# Onsager's bound, improved by the squares of the random-phase approximation: 5 electrons in 4 orbitals of O=CHO···Cl···SiH₃ with Cl 1.72 Å from O2 and 4.31 Å from Si

The reacting complex O=CHO···Cl···SiH₃, with Cl 1.72 Å from O2 and 4.31 Å from Si, in a straight line. We keep 5 electrons in 4 localized ROHF/6-31G orbitals of the doublet, and freeze the other 52. Filled in the mean field: 1 = σ(Cl–O2), 2 = p(Cl). Half filled: 3 = sp(Si). Empty: 4 = σ*(Cl–O2). The exchange integrals (pq|pq) listed below are rounded up, to keep the repulsion positive.

H = Σ h_pq E_pq + ½ Σ (pq|rs) (E_pq E_rs − δ_qr E_ps), where E_pq = a†_p↑ a_q↑ + a†_p↓ a_q↓. It is defined by these rounded integrals, in millihartree, with h_pq = h_qp and (pq|rs) = (qp|rs) = (rs|pq). Any others are zero.
h11 = −2364, h22 = −1957, h33 = −854, h44 = −1752, h13 = −7, h14 = −91, h34 = 54
(11|11) = 638, (11|22) = 389, (11|33) = 114, (11|44) = 556, (22|22) = 540, (22|33) = 140, (22|44) = 413, (33|33) = 393, (33|44) = 129, (44|44) = 532
(12|12) = 16, (13|13) = 1, (14|14) = 173, (23|23) = 1, (24|24) = 22, (34|34) = 3
(11|13) = 11, (11|14) = −98, (11|34) = −20, (22|13) = −1, (22|14) = 94, (22|34) = −12, (33|13) = −4, (33|14) = 18, (33|34) = 16, (44|13) = 8, (44|14) = −53, (44|34) = −18
(12|23) = −1, (12|24) = 18, (13|14) = −8, (14|34) = 4, (23|24) = −1

Proved bounds are rounded outwards, the gaps between them come from the printed numbers, and a number after “at most” is rounded up. Means, estimates and other approximate numbers below are rounded one at a time, so a list of them can miss its exact total in the last digit, and one that shows as zero may just be small. The bounds and gains that are used to compare choices come from unrounded coefficients, so a proof with rounded ones can differ from them. Choices that are combined are tuned again together, so their gains do not simply add.

The aim is to bound the lowest energy E of 5 electrons from below, by writing H as nonnegative operators plus a one-electron operator. Write E12 for E_pq with p = 1 and q = 2, n1 = E11, T12 = E12 + E21 and |A|² = A†A.

## The repulsion as a sum of squares

Measure the densities from their mean-field values: δn1 = n1 − 2, δn2 = n2 − 2, δn3 = n3 − 1 and δn4 = n4. Let X_pq be δn_p for p = q and T_pq for p < q, and W = ½ Σ (pq|rs) X_pq X_rs, summed over p ≤ q and r ≤ s. Then H − W = Σ h_pq E_pq + J − S. Here J is the mean field's Hartree potential less its Hartree energy, and S = ½ Σ (pr|rq) E_pq is the self-interaction:
J = −4616.5 + 2168 n1 + 1998 n2 + 901 n3 + 2067 n4 + 16 T13 + 10 T14 − 48 T34
S = 414 n1 + 289.5 n2 + 199 n3 + 365 n4 + 5 T13 − 66.5 T14 − 5.5 T34

Completing the square in each X in turn (a Cholesky factorization) writes W as a sum of squares of Hermitian operators, whose weights are all positive: δn1 319, δn2 151, δn3 178, δn4 14, T12 8.0, T13 0.28, T14 35, T23 0.47, T24 0.87, T34 0.23. Dropping W, as Onsager did, leaves
H ≥ −4616.5 − 610 n1 − 248.5 n2 − 152 n3 − 50 n4 + 4 T13 − 14.5 T14 + 11.5 T34
A one-electron operator is least when the lowest eigenvectors of its matrix are filled with two electrons each. Its eigenvalues, rounded down, are −610.5, −248.5, −153.3 and −48.4, so E ≥ −4616.5 − 2·610.5 − 2·248.5 − 153.3 = −6487.8. Here and below, weights and slacks are shown rounded, but the weights' signs and the bounds on the eigenvalues were checked in exact arithmetic.

## A trial state

H is small enough to diagonalize numerically, so we use the ground state and its energy to choose a short trial state, allowing up to seven configurations and 26 determinants in all. For an upper bound, mix these configurations, where |22↑0⟩ means a†_1↑ a†_1↓ a†_2↑ a†_2↓ a†_3↑ acting on the vacuum, and so on:
φ1 = |22↑0⟩
φ2 = |02↑2⟩
φ3 = |20↑2⟩
The determinant |22↑0⟩ has the energy −2·2364 − 2·1957 − 854 + 638 + 540 + 4·389 + 2·114 + 2·140 − 2·16 − 1 − 1 = −6288. By the Slater–Condon rules, the lower triangle of ⟨φi|H + 6288|φj⟩ is
φ1: 0
φ2: 173, 1230
φ3: 22, 16, 732
Take ψ = 50 φ1 − 7 φ2 − φ3. Then ⟨ψ|H + 6288|ψ⟩ = −62074 and ⟨ψ|ψ⟩ = 2550, so E ≤ −6288 − 62074/2550 ≤ −6312.3.

## Where the slack is

Dropping W treats every X as if it could stay at zero. But in |22↑0⟩ a transition density T_ia, from an orbital i to an emptier orbital a, has ⟨T_ia²⟩ = n_i − n_a, so the loss should be near ½ Σ (n_i − n_a)(ia|ia) = 0.5·1 + 173 + 0.5·1 + 22 + 0.5·3 = 197.5. The bounds are in fact about 175.5 apart, of which ⟨W⟩ in ψ is 151.5, and 24.0 is the one-electron operator's mean in ψ above its minimum.

## Squares that nearly vanish on the ground state

The de-excitation E_ia gives zero on the mean-field state, so a square built around it wastes little. With a little T_ia added, w E_ia + c T_ia = (w + c) E_ia + c E_ai has the form of an annihilation operator of the random-phase approximation. For any C = Σ c_pq X_pq and w > 0,
|w E_ia + C|²/w = w E_ai E_ia + ½ (T_ia C + C T_ia) + C²/w + ½ [E_ai − E_ia, C].
The two middle terms come out of W. The commutator is a one-electron operator, by [E_pq, E_rs] = δ_qr E_ps − δ_ps E_rq. The first term has to be paid for by the gap between the two orbitals' levels, which are the coefficients of n_i and n_a in the bound on H above. The operator E_ai E_ia is at most 2, and vanishes if a is empty or i is full, so for any split w = u + v with u, v ≥ 0,
2u (2 − n_i) + 2v n_a − w E_ai E_ia ≥ 0.
Subtracting this from H raises level i by 2u and lowers level a by 2v. For an estimate take C = c T_ia alone. It uses up the term ½ K T_ia² of W, where K = (ia|ia), when c + c²/w = K/2, and its commutator c (n_a − n_i) then gains c for each electron that i has more than a. The levels meet when 2w + 2c reaches their gap Δ, which gives c = KΔ/(2K + 2Δ).

| excitation i → a | K | Δ | c | w | estimated gain |
| --- | --- | --- | --- | --- | --- |
| 1 → 3 | 1 | 458 | 0 | 229 | 0 |
| 1 → 4 | 173 | 560 | 66 | 214 | 132 |
| 2 → 3 | 1 | 96.5 | 0 | 48 | 0 |
| 2 → 4 | 22 | 198.5 | 10 | 89 | 20 |
| 3 → 4 | 3 | 102 | 1 | 50 | 1 |

Excitations that share an orbital have to share its distance from the Fermi level, so begin with the best set that share none, leaving out any that gains under a tenth as much as the largest. That is 1 → 4 alone, for an estimated gain of 132. Once T_ia² is used up, W can stay positive only if its other terms with T_ia go too. So each further X_pq enters C with about (ia|pq)/(1 + 2c/w), less whatever any other squares already take of that coupling. Since all the levels have to fit around one Fermi level, we take w and its split into u and v from a numerical optimization of every coefficient, and then tune them to suit this rule for C.

For 1 → 4 take u = 180 and v = 0:
720 − 360 n1 − 180 E41E14 ≥ 0
|180 E14 + C14|²/180 ≥ 0, with C14 = 63.6 T14 − 57 δn1 + 55 δn2 + 11 δn3 − 31 δn4 − 5 T13 + 2 T34
½ [E41 − E14, C14] = −63.6 n1 + 63.6 n4 − T13 − 13 T14 − 2.5 T34

Subtract all these nonnegative operators from H. An exact Cholesky factorization confirms that what remains of W is still a sum of squares. Its terms in the T_ia² are roughly
0.36 T13² + 0.43 T14² + 0.50 T23² + 11 T24² + 1.5 T34²
Dropping it leaves
H ≥ −5336.5 − 186.4 n1 − 248.5 n2 − 152 n3 − 113.6 n4 + 5 T13 − 1.5 T14 + 14 T34
Its eigenvalues, rounded down, are −248.5, −187.3, −155.7 and −109.1, so E ≥ −5336.5 − 2·248.5 − 2·187.3 − 155.7 = −6363.8.

The lower bound is at most 51.5 below the upper bound. Evaluating each nonnegative part in ψ shows where that slack lies.

| part | slack |
| --- | --- |
| the bound on E41E14 | 6.9 |
| the square for 1 → 4 | 10.0 |
| what remains of W | 26.1 |
| the one-electron part | 8.4 |
| rounding of the total and of the rows above | 0.1 |

## What to add next

- A square for another excitation takes its exchange integral out of W, but competes for the same gaps.
- The bound on E_ai E_ia is loose when both electrons have moved from i to a. Squares of pair operators can put that slack to use. A plain square leaves a loss of K − 2c = K²/(K + Δ), which is roughly twice the pair's true correlation energy, so they should win back about half of that.
- Any sum q of the δn is an integer, so q(q + 1) ≥ 0 and q(q − 1) ≥ 0. Subtracting a multiple of the first spends some of W to lower those orbitals' levels, and of the second to raise them, which can leave more room for u and v.
- A leftover term in T_ia lets the one-electron part mix i and a without paying any repulsion. Centring the squares on another density adds that density's potential, which can cancel the term.

With every coefficient optimized numerically, the inequalities used so far would give about −6362.9. The table has a selection of candidates. The last column is how much each candidate would add to that, optimized in the same way (computed, not proved).

| candidate | evidence | gain |
| --- | --- | --- |
| a square for 1 → 3 | what remains of W's T13² term is 0 in ψ, and level 3 is now 34 above level 1 | 2.6 |
| a square for 2 → 3 | what remains of W's T23² term is 1 in ψ, and level 3 is now 97 above level 2 | 2.4 |
| a square for 2 → 4 | what remains of W's T24² term is 21 in ψ, and level 4 is now 135 above level 2 | 15.2 |
| a square for 3 → 4 | what remains of W's T34² term is 1 in ψ, and level 4 is now 38 above level 3 | 7.5 |
| pair squares for 1 → 4 | ½ K²/(K + Δ) ≈ 20.4 | 14.5 |
| a downward shift of levels 1 and 4 | now at −186 and −114 | 0.0 |
| an upward shift of levels 1 and 4 | now at −186 and −114 | 0.2 |
| a downward shift of level 3 | now at −152 | 0.2 |
| an upward shift of level 3 | now at −152 | 0.0 |
| new centres | T34 has the coefficient 14, and level 4 is now 38 above level 3 | 1.0 |

Go through the best candidates in order of gain, keeping each that still adds enough to those already kept, up to three now and two more in a second and last round. What counts as enough is set afresh in each round, from its best gain and the distance to the upper bound. Take a square for 2 → 4, pair squares for 1 → 4 and a square for 3 → 4, for a bound of about −6323.5.

After that the others would add: a square for 1 → 3, 1.9; a square for 2 → 3, 0.4; a downward shift of levels 1 and 4, 0.0; an upward shift of levels 1 and 4, 0.0; a downward shift of level 3, 0.0; an upward shift of level 3, 0.2; new centres, 1.2.

Take a square for 1 → 3 as well, for a bound of about −6321.6.

## The improved proof

Start again from Onsager's form of H, with new weights and with operators D in place of the C. The weights are found as before, and the D follow the same rule as the C. With that rule and the rounding, the proof can fall short of the optimized bound.

With the pair operator P_p = a_p↓ a_p↑, the bound on E_ai E_ia still holds after subtracting 2u |P_i†|² + 2v |P_a|². Put in their place 2u |P_i† + t P_a†|² + 2v |P_a + t P_i|², which nearly vanish if −t is near the amplitude for moving the pair from i to a. Since 2 (P_a†P_i + P_i†P_a) = T_ia² − 2 E_ai E_ia + n_a − n_i, 2|P_i|² ≤ n_i and 2|P_a†|² ≤ 2 − n_a, that gives
2u (2 − n_i) + 2v n_a + ½ s (T_ia² + n_a − n_i) + u t² (2 − n_a) + v t² n_i − w E_ai E_ia ≥ 0,
where s = 2 (u + v) t and w = u + v + s. We round u t² and v t² up.

For 1 → 4 take u = 180, v = 0 and s = 64, so that t ≈ 0.18:
731.4 − 392 n1 + 26.3 n4 + 32 T14² − 244 E41E14 ≥ 0
|244 E14 + D14|²/244 ≥ 0, with D14 = 45.8 T14 − 71 δn1 + 68 δn2 + 13 δn3 − 38 δn4 − 5.8 T13 + 2.9 T34
½ [E41 − E14, D14] = −45.8 n1 + 45.8 n4 − 1.45 T13 − 16.5 T14 − 2.9 T34

For 2 → 4 take u = 43 and v = 0:
172 − 86 n2 − 43 E42E24 ≥ 0
|43 E24 + D24|²/43 ≥ 0, with D24 = 9 T24 + 13 T12 − T23
½ [E42 − E24, D24] = −9 n2 + 9 n4 + 6.5 T14 − 0.5 T34

For 3 → 4 take u = 0 and v = 7:
14 n4 − 7 E43E34 ≥ 0
|7 E34 + D34|²/7 ≥ 0, with D34 = 1.2 T34 − 14 δn1 − 10 δn2 + 12 δn3 − 13 δn4 + 0.1 T13
½ [E43 − E34, D34] = −1.2 n3 + 1.2 n4 + 0.05 T14 + 12.5 T34

For 1 → 3 take u = 1 and v = 0:
4 − 2 n1 − E31E13 ≥ 0
|E13 + D13|²/1 ≥ 0, with D13 = 0.2 T13 + 5 δn1 + 2 δn2 − 2 δn3 + 4 δn4
½ [E31 − E13, D13] = −0.2 n1 + 0.2 n3 + 3.5 T13

Subtract all these nonnegative operators from H. An exact Cholesky factorization confirms that what remains of W is still a sum of squares. Its terms in the T_ia² are roughly
0.12 T13² + 0.10 T14² + 0.48 T23² + 0.12 T24² + 0.060 T34²
Dropping it leaves
H ≥ −5523.9 − 170 n1 − 153.5 n2 − 151 n3 − 146.3 n4 + 1.95 T13 − 4.55 T14 + 2.4 T34
Its eigenvalues, rounded down, are −171.2, −153.5, −151.4 and −144.8, so E ≥ −5523.9 − 2·171.2 − 2·153.5 − 151.4 = −6324.7.

The lower bound is at most 12.4 below the upper bound. Evaluating each nonnegative part in ψ shows where that slack lies.

| part | slack |
| --- | --- |
| the bound on E41E14 | 0.5 |
| the square for 1 → 4 | 0.8 |
| the bound on E42E24 | 0.0 |
| the square for 2 → 4 | 3.1 |
| the bound on E43E34 | 0.4 |
| the square for 3 → 4 | 0.4 |
| the bound on E31E13 | 0.1 |
| the square for 1 → 3 | 0.2 |
| what remains of W | 3.1 |
| the one-electron part | 3.7 |
| rounding of the total and of the rows above | 0.1 |

## Result

So −6324.7 ≤ E ≤ −6312.3 is proved for this Hamiltonian. The window is 12.4 millihartree wide, against the 24.3 by which the upper bound lies below the mean-field determinant. Diagonalizing in floating point gives E ≈ −6312.6, which isn't part of the proof.

# The same method for 5 electrons in 4 orbitals of O=CHO···Cl···SiH₃ with Cl 1.91 Å from O2 and 2.82 Å from Si

The reacting complex O=CHO···Cl···SiH₃, with Cl 1.91 Å from O2 and 2.82 Å from Si, in a straight line. Its heavy atoms lie in the xy plane. We keep 5 electrons in 4 localized ROHF/6-31G orbitals of the doublet, and freeze the other 52. Filled in the mean field: 1 = σ(Cl–O2), 2 = pz(Cl). Half filled: 3 = p(O2) + sp(Si). Empty: 4 = σ*(O2–Cl–Si).

H = Σ h_pq E_pq + ½ Σ (pq|rs) (E_pq E_rs − δ_qr E_ps), where E_pq = a†_p↑ a_q↑ + a†_p↓ a_q↓. It is defined by these rounded integrals, in millihartree, with h_pq = h_qp and (pq|rs) = (qp|rs) = (rs|pq). Any others are zero.
h11 = −2168, h22 = −2000, h33 = −1294, h44 = −1595, h13 = −3, h14 = 169, h34 = −326
(11|11) = 539, (11|22) = 367, (11|33) = 258, (11|44) = 430, (22|22) = 534, (22|33) = 249, (22|44) = 366, (33|33) = 322, (33|44) = 286, (44|44) = 397
(12|12) = 15, (13|13) = 60, (14|14) = 128, (23|23) = 6, (24|24) = 16, (34|34) = 96
(11|13) = 77, (11|14) = 44, (11|34) = 141, (22|13) = −32, (22|14) = −103, (22|34) = 63, (33|13) = −17, (33|14) = 3, (33|34) = −33, (44|13) = 27, (44|14) = 1, (44|34) = 77
(12|23) = −7, (12|24) = −15, (13|14) = 75, (13|34) = 51, (14|34) = 29, (23|24) = 7

The aim is to bound the lowest energy E of 5 electrons from below, by writing H as nonnegative operators plus a one-electron operator.

## The repulsion as a sum of squares

Measure the densities from their mean-field values: δn1 = n1 − 2, δn2 = n2 − 2, δn3 = n3 − 1 and δn4 = n4. Then H − W = Σ h_pq E_pq + J − S.
J = −4789 + 2070 n1 + 2051 n2 + 1336 n3 + 1878 n4 + 73 T13 − 115 T14 + 375 T34
S = 371 n1 + 285.5 n2 + 242 n3 + 318.5 n4 + 41 T13 + 40.5 T14 + 63 T34

Completing the square in each X in turn (a Cholesky factorization) writes W as a sum of squares of Hermitian operators, whose weights are all positive: δn1 270, δn2 142, δn3 90, δn4 7.1, T12 7.5, T13 9.0, T14 1.8, T23 1.4, T24 0.50, T34 1.4. Dropping W, as Onsager did, leaves
H ≥ −4789 − 469 n1 − 234.5 n2 − 200 n3 − 35.5 n4 + 29 T13 + 13.5 T14 − 14 T34
Its eigenvalues, rounded down, are −472.6, −234.5, −197.9 and −34.1, so E ≥ −4789 − 2·472.6 − 2·234.5 − 197.9 = −6401.1.

## A trial state

H is small enough to diagonalize numerically, so we use the ground state and its energy to choose a short trial state, allowing up to seven configurations and 26 determinants in all. For an upper bound, mix these configurations, where |22↑0⟩ means a†_1↑ a†_1↓ a†_2↑ a†_2↓ a†_3↑ acting on the vacuum, and so on:
φ1 = |22↑0⟩
φ2 = |02↑2⟩
φ3 = |↑2↑↓⟩ − 2|↑2↓↑⟩ + |↓2↑↑⟩
φ4 = |022↑⟩
φ5 = |↑220⟩
φ6 = |↑202⟩
The determinant |22↑0⟩ has the energy −2·2168 − 2·2000 − 1294 + 539 + 534 + 4·367 + 2·258 + 2·249 − 2·15 − 60 − 6 = −6171. By the Slater–Condon rules, the lower triangle of ⟨φi|H + 6171|φj⟩ is
φ1: 0
φ2: 128, 1018
φ3: −153, 153, 2994
φ4: −75, 163, 237, 1020
φ5: 0, −29, −522, −67, 430
φ6: −29, −35, 33, −51, 96, 627
Take ψ = 50 φ1 − 7 φ2 + 3 φ3 + 4 φ4 + 3 φ5 + 2 φ6. Then ⟨ψ|H + 6171|ψ⟩ = −89714 and ⟨ψ|ψ⟩ = 2632, so E ≤ −6171 − 89714/2632 ≤ −6205.0.

## Where the slack is

Dropping W treats every X as if it could stay at zero. But in |22↑0⟩ a transition density T_ia, from an orbital i to an emptier orbital a, has ⟨T_ia²⟩ = n_i − n_a, so the loss should be near ½ Σ (n_i − n_a)(ia|ia) = 0.5·60 + 128 + 0.5·6 + 16 + 0.5·96 = 225. The bounds are in fact about 196.1 apart, of which ⟨W⟩ in ψ is 164.8, and 31.2 is the one-electron operator's mean in ψ above its minimum. Rounding accounts for the remaining 0.1.

## Squares that nearly vanish on the ground state

| excitation i → a | K | Δ | c | w | estimated gain |
| --- | --- | --- | --- | --- | --- |
| 1 → 3 | 60 | 269 | 25 | 110 | 25 |
| 1 → 4 | 128 | 433.5 | 49.4 | 167 | 99 |
| 2 → 3 | 6 | 34.5 | 2.6 | 15 | 3 |
| 2 → 4 | 16 | 199 | 7.4 | 92 | 15 |
| 3 → 4 | 96 | 164.5 | 30 | 52 | 30 |

Excitations that share an orbital have to share its distance from the Fermi level, so begin with the best set that share none, leaving out any that gains under a tenth as much as the largest. That is 1 → 4 alone, for an estimated gain of 99. Once T_ia² is used up, W can stay positive only if its other terms with T_ia go too. So each further X_pq enters C with about (ia|pq)/(1 + 2c/w), less whatever any other squares already take of that coupling.

For 1 → 4 take u = 62 and v = 14:
248 − 124 n1 + 28 n4 − 76 E41E14 ≥ 0
|76 E14 + C14|²/76 ≥ 0, with C14 = 41.4 T14 + 21 δn1 − 49 δn2 + δn3 + 36 T13 + 14 T34
½ [E41 − E14, C14] = −41.4 n1 + 41.4 n4 − 7 T13 + 10.5 T14 + 18 T34

Subtract all these nonnegative operators from H. An exact Cholesky factorization confirms that what remains of W is still a sum of squares. Its terms in the T_ia² are roughly
13 T13² + 0.048 T14² + 3.0 T23² + 8.0 T24² + 45 T34²
Dropping it leaves
H ≥ −5037 − 303.6 n1 − 234.5 n2 − 200 n3 − 104.9 n4 + 36 T13 + 3 T14 − 32 T34
Its eigenvalues, rounded down, are −315.7, −234.5, −198.1 and −94.9, so E ≥ −5037 − 2·315.7 − 2·234.5 − 198.1 = −6335.5.

The lower bound is at most 130.5 below the upper bound.

| part | slack |
| --- | --- |
| the bound on E41E14 | 7.7 |
| the square for 1 → 4 | 22.4 |
| what remains of W | 71.0 |
| the one-electron part | 29.2 |
| rounding of the total and of the rows above | 0.2 |

## What to add next

With every coefficient optimized numerically, the inequalities used so far would give about −6333.0. The table has a selection of candidates. The last column is how much each candidate would add to that, optimized in the same way (computed, not proved).

| candidate | evidence | gain |
| --- | --- | --- |
| a square for 1 → 3 | what remains of W's T13² term is 14 in ψ, and level 3 is now 104 above level 1 | 13.7 |
| a square for 2 → 3 | what remains of W's T23² term is 3 in ψ, and level 3 is now 35 above level 2 | 1.4 |
| a square for 2 → 4 | what remains of W's T24² term is 15 in ψ, and level 4 is now 130 above level 2 | 9.3 |
| a square for 3 → 4 | what remains of W's T34² term is 48 in ψ, and level 4 is now 95 above level 3 | 27.0 |
| pair squares for 1 → 4 | ½ K²/(K + Δ) ≈ 14.6 | 9.8 |
| an upward shift of levels 1 and 4 | now at −304 and −105 | 0.0 |
| a downward shift of level 2 | now at −235 | 0.0 |
| a downward shift of level 3 | now at −200 | 0.0 |
| an upward shift of level 3 | now at −200 | 0.0 |
| new centres | T13 has the coefficient 36, and level 3 is now 104 above level 1 | 6.9 |

Take a square for 3 → 4, a square for 1 → 3 and pair squares for 1 → 4, for a bound of about −6286.1.

After that the others would add: a square for 2 → 3, 1.8; a square for 2 → 4, 8.0; an upward shift of levels 1 and 4, 0.3; a downward shift of level 2, 0.0; a downward shift of level 3, 0.3; an upward shift of level 3, 0.0; new centres, 15.8.

Take new centres as well, for a bound of about −6270.3.

## The improved proof

Start again from Onsager's form of H, with new weights and with operators D in place of the C.

For 1 → 4 take u = 56, v = 0 and s = 27, so that t ≈ 0.24:
230.6 − 125.5 n1 + 10.2 n4 + 13.5 T14² − 83 E41E14 ≥ 0
|83 E14 + D14|²/83 ≥ 0, with D14 = 34.3 T14 + 15 δn1 − 58 δn2 + 4 δn3 − 3 δn4 + 33.3 T13 + 10.2 T34
½ [E41 − E14, D14] = −34.3 n1 + 34.3 n4 − 5.1 T13 + 9 T14 + 16.65 T34

For 3 → 4 take u = 0 and v = 42:
84 n4 − 42 E43E34 ≥ 0
|42 E34 + D34|²/42 ≥ 0, with D34 = 26.6 T34 + 55 δn1 + 35 δn2 − 13 δn3 + 32 δn4 + 11.3 T13 + 2.6 T14
½ [E43 − E34, D34] = −26.6 n3 + 26.6 n4 − 1.3 T13 + 5.65 T14 − 22.5 T34

For 1 → 3 take u = 42 and v = 0:
168 − 84 n1 − 42 E31E13 ≥ 0
|42 E13 + D13|²/42 ≥ 0, with D13 = 10.8 T13 + 23 δn1 − 3 δn2 − 9 δn3 + 8 δn4 + 8.4 T14 + 11.3 T34
½ [E31 − E13, D13] = −10.8 n1 + 10.8 n3 + 16 T13 − 5.65 T14 + 4.2 T34

To recentre, replace each X by X − x in the D and in what remains of W, and each E_ia in its square by E_ia − x_ia/2. These squares stay nonnegative, and the commutators don't change. The x are tuned numerically along with the weights, and x_ia tends to have the opposite sign to the leftover coefficient of T_ia:
−0.1 for δn1, 0.1 for δn4, −0.36 for T13, 0.1 for T14, 0.3 for T34
The old squares minus the new ones is linear in the X, and joins the one-electron part. It is Σ (pq|rs) x_pq (X_rs − ½ x_rs) + ½ Σ (w − 2s) x_ia (T_ia − ½ x_ia). That comes to
−59.2383 + 8.08 n1 + 20.02 n2 − 0.68 n3 + 10.18 n4 − 11.36 T13 − 8.35 T14 + 13.24 T34

Subtract all these nonnegative operators from H. An exact Cholesky factorization confirms that what remains of W is still a sum of squares. Its terms in the T_ia² are roughly
0.022 T13² + 0.18 T14² + 3.0 T23² + 8.0 T24² + 0.26 T34²
Dropping it leaves
H ≥ −5246.8383 − 206.32 n1 − 214.48 n2 − 184.88 n3 − 180.42 n4 + 8.04 T13 − 3.85 T14 + 0.89 T34
Its eigenvalues, rounded down, are −214.5, −209.6, −182.3 and −179.9, so E ≥ −5246.8383 − 2·214.5 − 2·209.6 − 182.3 = −6277.3383.

The lower bound is at most 72.4 below the upper bound.

| part | slack |
| --- | --- |
| the bound on E41E14 | 5.1 |
| the square for 1 → 4 | 12.6 |
| the bound on E43E34 | 3.4 |
| the square for 3 → 4 | 16.7 |
| the bound on E31E13 | 3.6 |
| the square for 1 → 3 | 5.1 |
| what remains of W | 21.1 |
| the one-electron part | 4.7 |
| rounding of the total and of the rows above | 0.1 |

## Result

So, rounding outwards, −6277.4 ≤ E ≤ −6205.0 is proved for this Hamiltonian. The window is 72.4 millihartree wide, against the 34 by which the upper bound lies below the mean-field determinant. Diagonalizing in floating point gives E ≈ −6205.7, which isn't part of the proof.

# The same method for 5 electrons in 4 orbitals of O=CHO···Cl···SiH₃ with Cl 3.86 Å from O2 and 2.17 Å from Si

The reacting complex O=CHO···Cl···SiH₃, with Cl 3.86 Å from O2 and 2.17 Å from Si, in a straight line. Its heavy atoms lie in the xy plane. We keep 5 electrons in 4 localized ROHF/6-31G orbitals of the doublet, and freeze the other 52. Filled in the mean field: 1 = σ(Cl–Si), 2 = pz(Cl). Half filled: 3 = p(O2). Empty: 4 = σ*(Cl–Si). The exchange integrals (pq|pq) listed below are rounded up, to keep the repulsion positive.

H = Σ h_pq E_pq + ½ Σ (pq|rs) (E_pq E_rs − δ_qr E_ps), where E_pq = a†_p↑ a_q↑ + a†_p↓ a_q↓. It is defined by these rounded integrals, in millihartree, with h_pq = h_qp and (pq|rs) = (qp|rs) = (rs|pq). Any others are zero.
h11 = −2212, h22 = −1938, h33 = −1187, h44 = −1249, h13 = −4, h14 = −256, h34 = 1
(11|11) = 549, (11|22) = 435, (11|33) = 119, (11|44) = 389, (22|22) = 515, (22|33) = 135, (22|44) = 311, (33|33) = 789, (33|44) = 104, (44|44) = 357
(12|12) = 39, (13|13) = 1, (14|14) = 82, (24|24) = 11, (34|34) = 1
(11|13) = 4, (11|14) = 65, (11|34) = −1, (22|13) = 2, (22|14) = 95, (33|13) = −4, (33|14) = 17, (33|34) = 6, (44|13) = 3, (44|14) = −3, (44|34) = −1
(12|24) = 15, (14|34) = 1

The aim is to bound the lowest energy E of 5 electrons from below, by writing H as nonnegative operators plus a one-electron operator.

## The repulsion as a sum of squares

Measure the densities from their mean-field values: δn1 = n1 − 2, δn2 = n2 − 2, δn3 = n3 − 1 and δn4 = n4. Then H − W = Σ h_pq E_pq + J − S.
J = −4770.5 + 2087 n1 + 2035 n2 + 1297 n3 + 1504 n4 + 8 T13 + 337 T14 + 4 T34
S = 335.5 n1 + 282.5 n2 + 395.5 n3 + 225.5 n4 + 0.5 T13 + 38.5 T14 + 2.5 T34

Completing the square in each X in turn (a Cholesky factorization) writes W as a sum of squares of Hermitian operators, whose weights are all positive: δn1 275, δn2 85, δn3 377, δn4 40, T12 20, T13 0.47, T14 16, T24 2.6, T34 0.46. Dropping W, as Onsager did, leaves
H ≥ −4770.5 − 460.5 n1 − 185.5 n2 − 285.5 n3 + 29.5 n4 + 3.5 T13 + 42.5 T14 + 2.5 T34
Its eigenvalues, rounded down, are −464.3, −285.5, −185.5 and 33.1, so E ≥ −4770.5 − 2·464.3 − 2·285.5 − 185.5 = −6455.6.

## A trial state

H is small enough to diagonalize numerically, so we use the ground state and its energy to choose a short trial state, allowing up to seven configurations and 26 determinants in all. For an upper bound, mix these configurations, where |22↑0⟩ means a†_1↑ a†_1↓ a†_2↑ a†_2↓ a†_3↑ acting on the vacuum, and so on:
φ1 = |22↑0⟩
φ2 = |02↑2⟩
The determinant |22↑0⟩ has the energy −2·2212 − 2·1938 − 1187 + 549 + 515 + 4·435 + 2·119 + 2·135 − 2·39 − 1 = −6254. By the Slater–Condon rules, the lower triangle of ⟨φi|H + 6254|φj⟩ is
φ1: 0
φ2: 82, 1264
Take ψ = 50 φ1 − 3 φ2. Then ⟨ψ|H + 6254|ψ⟩ = −13224 and ⟨ψ|ψ⟩ = 2509, so E ≤ −6254 − 13224/2509 ≤ −6259.2.

## Where the slack is

Dropping W treats every X as if it could stay at zero. But in |22↑0⟩ a transition density T_ia, from an orbital i to an emptier orbital a, has ⟨T_ia²⟩ = n_i − n_a, so the loss should be near ½ Σ (n_i − n_a)(ia|ia) = 0.5·1 + 82 + 11 + 0.5·1 = 94. The bounds are in fact about 196.4 apart, of which ⟨W⟩ in ψ is 85.2, and 111.1 is the one-electron operator's mean in ψ above its minimum. Rounding accounts for the remaining 0.1.

## Squares that nearly vanish on the ground state

| excitation i → a | K | Δ | c | w | estimated gain |
| --- | --- | --- | --- | --- | --- |
| 1 → 3 | 1 | 175 | 0.497 | 87 | 0 |
| 1 → 4 | 82 | 490 | 35 | 210 | 70 |
| 2 → 4 | 11 | 215 | 5.2 | 102 | 10 |
| 3 → 4 | 1 | 315 | 0.498 | 157 | 0 |

Excitations that share an orbital have to share its distance from the Fermi level, so begin with the best set that share none, leaving out any that gains under a tenth as much as the largest. That is 1 → 4 alone, for an estimated gain of 70. Once T_ia² is used up, W can stay positive only if its other terms with T_ia go too. So each further X_pq enters C with about (ia|pq)/(1 + 2c/w), less whatever any other squares already take of that coupling.

For 1 → 4 take u = 110 and v = 43:
440 − 220 n1 + 86 n4 − 153 E41E14 ≥ 0
|153 E14 + C14|²/153 ≥ 0, with C14 = 33.5 T14 + 45 δn1 + 66 δn2 + 12 δn3 − 2 δn4 + T34
½ [E41 − E14, C14] = −33.5 n1 + 33.5 n4 − 0.5 T13 + 23.5 T14

Subtract all these nonnegative operators from H. An exact Cholesky factorization confirms that what remains of W is still a sum of squares. Its terms in the T_ia² are roughly
0.50 T13² + 0.17 T14² + 5.5 T24² + 0.49 T34²
Dropping it leaves
H ≥ −5210.5 − 207 n1 − 185.5 n2 − 285.5 n3 − 90 n4 + 4 T13 + 19 T14 + 2.5 T34
Its eigenvalues, rounded down, are −285.8, −209.9, −185.5 and −87, so E ≥ −5210.5 − 2·285.8 − 2·209.9 − 185.5 = −6387.4.

The lower bound is at most 128.2 below the upper bound.

| part | slack |
| --- | --- |
| the bound on E41E14 | 1.1 |
| the square for 1 → 4 | 6.7 |
| what remains of W | 13.1 |
| the one-electron part | 107.2 |
| rounding of the total and of the rows above | 0.1 |

## What to add next

With every coefficient optimized numerically, the inequalities used so far would give about −6385.4. The table has a selection of candidates. The last column is how much each candidate would add to that, optimized in the same way (computed, not proved).

| candidate | evidence | gain |
| --- | --- | --- |
| a square for 1 → 3 | what remains of W's T13² term is 1 in ψ, and level 3 is now 79 below level 1 | 0.2 |
| a square for 2 → 4 | what remains of W's T24² term is 11 in ψ, and level 4 is now 96 above level 2 | 6.3 |
| a square for 3 → 4 | what remains of W's T34² term is 0 in ψ, and level 4 is now 196 above level 3 | 1.1 |
| pair squares for 1 → 4 | ½ K²/(K + Δ) ≈ 5.9 | 7.8 |
| a downward shift of levels 1 and 4 | now at −207 and −90 | 0.0 |
| an upward shift of levels 1 and 4 | now at −207 and −90 | 0.0 |
| a downward shift of level 2 | now at −186 | 76.0 |
| an upward shift of level 3 | now at −286 | 99.7 |
| new centres | T14 has the coefficient 19, and level 4 is now 117 above level 1 | 101.1 |

Take new centres, for a bound of about −6284.3. We also tried an upward shift of level 3 and a downward shift of level 2, each on top of that, but the gains were only 4.2 and 4.1.

After that the others would add: a square for 1 → 3, 1.2; a square for 2 → 4, 7.7; a square for 3 → 4, 1.3; pair squares for 1 → 4, 5.3; a downward shift of levels 1 and 4, 0.0; an upward shift of levels 1 and 4, 0.0; a downward shift of level 2, 4.1; an upward shift of level 3, 4.2.

Take a square for 2 → 4 and pair squares for 1 → 4 as well, for a bound of about −6271.1.

## The improved proof

Start again from Onsager's form of H, with new weights and with operators D in place of the C.

For 1 → 4 take u = 108, v = 55 and s = 33, so that t ≈ 0.10:
434.4 − 231.9 n1 + 125.3 n4 + 16.5 T14² − 196 E41E14 ≥ 0
|196 E14 + D14|²/196 ≥ 0, with D14 = 22 T14 + 53 δn1 + 78 δn2 + 14 δn3 − 2 δn4 + T34
½ [E41 − E14, D14] = −22 n1 + 22 n4 − 0.5 T13 + 27.5 T14

For 2 → 4 take u = 0 and v = 28:
56 n4 − 28 E42E24 ≥ 0
|28 E24 + D24|²/28 ≥ 0, with D24 = 4.7 T24 + 11 T12
½ [E42 − E24, D24] = −4.7 n2 + 4.7 n4 + 5.5 T14

To recentre, replace each X by X − x in the D and in what remains of W, and each E_ia in its square by E_ia − x_ia/2. The x are tuned numerically along with the weights, and x_ia tends to have the opposite sign to the leftover coefficient of T_ia:
−0.02 for δn1, −0.1 for δn2, 0.1 for δn3, 0.02 for δn4, −0.2 for T13, −0.3 for T34
The old squares minus the new ones is linear in the X, and joins the one-electron part. It is Σ (pq|rs) x_pq (X_rs − ½ x_rs) + ½ Σ (w − 2s) x_ia (T_ia − ½ x_ia). That comes to
82.8374 − 35.3 n1 − 40.88 n2 + 64.1 n3 − 21.64 n4 − 0.82 T13 − 9.46 T14 + 0.3 T34

Subtract all these nonnegative operators from H. An exact Cholesky factorization confirms that what remains of W is still a sum of squares. Its terms in the T_ia² are roughly
0.50 T13² + 0.031 T14² + 0.011 T24² + 0.49 T34²
Dropping it leaves
H ≥ −5122.0626 − 241.9 n1 − 221.68 n2 − 221.4 n3 − 200.14 n4 + 3.18 T13 + 0.04 T14 + 2.8 T34
Its eigenvalues, rounded down, are −242.4, −221.7, −221.3 and −199.8, so E ≥ −5122.0626 − 2·242.4 − 2·221.7 − 221.3 = −6271.5626.

The lower bound is at most 12.4 below the upper bound.

| part | slack |
| --- | --- |
| the bound on E41E14 | 0.8 |
| the square for 1 → 4 | 1.3 |
| the bound on E42E24 | 0.4 |
| the square for 2 → 4 | 1.6 |
| what remains of W | 6.9 |
| the one-electron part | 1.2 |
| rounding of the total and of the rows above | 0.2 |

## Result

So, rounding outwards, −6271.6 ≤ E ≤ −6259.2 is proved for this Hamiltonian. The window is 12.4 millihartree wide, against the 5.2 by which the upper bound lies below the mean-field determinant. Diagonalizing in floating point gives E ≈ −6259.5, which isn't part of the proof.